Three-spin clusters in a Heisenberg magnet on a graph of five sites and seven bonds

Site i has spin sᵢ and spin vector Sᵢ (ħ = 1). Enclose the lowest eigenvalue E₀ of
  (a) H = 3S₁·S₂ + 3S₁·S₃ + S₁·S₄ + 3S₂·S₅ + S₃·S₄ + 3S₃·S₅ + S₄·S₅, with all spins 1/2
  (b) H = 3S₁·S₂ + 3S₁·S₃ + 2S₁·S₄ + 3S₂·S₅ + 2S₃·S₄ + 2S₃·S₅ + 3S₄·S₅, with all spins 1/2
  (c) H = 3S₁·S₂ + 2S₁·S₃ + 2S₁·S₄ + 3S₂·S₅ + 3S₃·S₄ + 2S₃·S₅ + 2S₄·S₅, with all spins 1/2

Bounds are rounded outwards (lower ones down, upper ones up). Percentages come from the rounded numbers as printed.

(a) Giving each term its own lowest eigenvalue, E₀ ≥ −45/4. On the doublets of three spins ½, the swaps 2Sᵢ·Sⱼ + ½ act as reflections in mirrors 60° apart. So a cluster with couplings u, v, w has the levels −(u + v + w)/4 ± R/2, with R² = u² + v² + w² − uv − uw − vw, and a quartet at (u + v + w)/4. Split H into these parts:
  3S₁·S₂ + 3S₂·S₅ has R² = 9 + 9 − 9 = 9, minimum −3
  S₁·S₃ + S₁·S₄ + S₃·S₄ has R² = 1 + 1 + 1 − 1 − 1 − 1 = 0, minimum −3/4
  2S₁·S₃ + 2S₃·S₅ has R² = 4 + 4 − 4 = 4, minimum −2
  S₃·S₅ + S₄·S₅ has R² = 1 + 1 − 1 = 1, minimum −1
The shared terms add up: 1 + 2 = 3 for S₁·S₃; 2 + 1 = 3 for S₃·S₅. So E₀ ≥ −27/4 = −6.75.

For an upper bound, take the state with
  S₂ + S₃ (spin 1) and S₁ + S₅ (spin 1) coupled to spin 0, with scalar product −2
  S₄ᶻ = 1/2
In a group of sites at its largest spin p, Sᵢ acts as sᵢ/p times the group's spin, and an inner bond gives sᵢsⱼ. A bond between separate factors of the state gives ⟨Sᵢᶻ⟩⟨Sⱼᶻ⟩. This gives ⟨H⟩ = 3·(−1/2) + 3·(−1/2) + 3·(−1/2) + 3·(−1/2) = −6.

Hence −6.75 ≤ E₀ ≤ −6, a gap of 13% of the trial energy's depth below the spectrum's mean (at 0). Numerically (uncertified) E₀ ≈ −6.0617, so the lower bound has 92% of the slack.

(b) Term by term, E₀ ≥ −27/2. Split H into these parts:
  S₁·S₂ + S₁·S₃ has R² = 1, minimum −1
  2S₁·S₂ + 2S₂·S₅ has R² = 4, minimum −2
  2S₁·S₃ + 2S₁·S₄ + 2S₃·S₄ has R² = 4 + 4 + 4 − 4 − 4 − 4 = 0, minimum −3/2
  S₂·S₅ + S₄·S₅ has R² = 1, minimum −1
  2S₃·S₅ + 2S₄·S₅ has R² = 4, minimum −2
Here 1 + 2 = 3 for S₁·S₂, S₁·S₃, S₄·S₅; 2 + 1 = 3 for S₂·S₅. So E₀ ≥ −15/2 = −7.5.

For an upper bound, take 3a + 3b + 2c, where a = (1,2)(4,5), b = (1,3)(2,5), c = (1,4)(3,5) are products of singlets (↑↓ − ↓↑)/√2, with the free spin up. Between two of them, Sᵢ·Sⱼ is −3/4 or 3/4 times the overlap if their bonds link i to j in an odd or even number of steps, and otherwise 0. So
  ⟨a|H|a⟩ = (3/4)(−3 − 3) = −9/2
  ⟨a|b⟩ = 1/4, ⟨a|H|b⟩ = (3/16)(−3 − 3 − 2 − 3 + 2 − 2 − 3) = −21/8
  ⟨a|c⟩ = 1/4, ⟨a|H|c⟩ = (3/16)(−3 − 3 − 2 − 3 + 2 − 2 − 3) = −21/8
  ⟨b|H|b⟩ = (3/4)(−3 − 3) = −9/2
  ⟨b|c⟩ = 1/4, ⟨b|H|c⟩ = (3/16)(−3 − 3 − 2 − 3 + 2 − 2 − 3) = −21/8
  ⟨c|H|c⟩ = (3/4)(−2 − 2) = −3
and ⟨H⟩ = [9·(−9/2) + 18·(−21/8) + 12·(−21/8) + 9·(−9/2) + 12·(−21/8) + 4·(−3)]/[9 + 18·(1/4) + 12·(1/4) + 9 + 12·(1/4) + 4] = −813/130 ≤ −6.2538.

Hence −7.5 ≤ E₀ ≤ −6.2538, a gap of 20% of the trial energy's depth below the spectrum's mean (at 0). Numerically E₀ ≈ −6.2773, so the lower bound has 98% of the slack.

(c) Term by term, E₀ ≥ −51/4. Split H into these parts:
  3S₁·S₂ + 3S₂·S₅ has R² = 9 + 9 − 9 = 9, minimum −3
  2S₁·S₃ + 2S₁·S₄ + 2S₃·S₄ has R² = 0, minimum −3/2
  S₃·S₄ + 2S₃·S₅ + 2S₄·S₅ has R² = 1 + 4 + 4 − 2 − 2 − 4 = 1, minimum −7/4
Here 2 + 1 = 3 for S₃·S₄. So E₀ ≥ −25/4 = −6.25.

For an upper bound, take the state with
  S₂ and S₁ + S₅ (spin 1) coupled to spin 1/2 up, with scalar product −1 and ⟨S₁ᶻ⟩ = ⟨S₅ᶻ⟩ = 1/3, ⟨S₂ᶻ⟩ = −1/6
  the singlet S₃·S₄ = −3/4
The moments follow from a rule: if spins p and q are coupled to total spin S with Sᶻ = S, the first has the mean z component [S(S+1) + p(p+1) − q(q+1)]/(2S + 2). This gives ⟨H⟩ = 3·(−1/2) + 3·(−1/2) + 3·(−3/4) = −21/4 = −5.25.

Hence −6.25 ≤ E₀ ≤ −5.25, a gap of 19% of the trial energy's depth below the spectrum's mean (at 0). Numerically E₀ ≈ −5.2500, so the lower bound has all of the slack.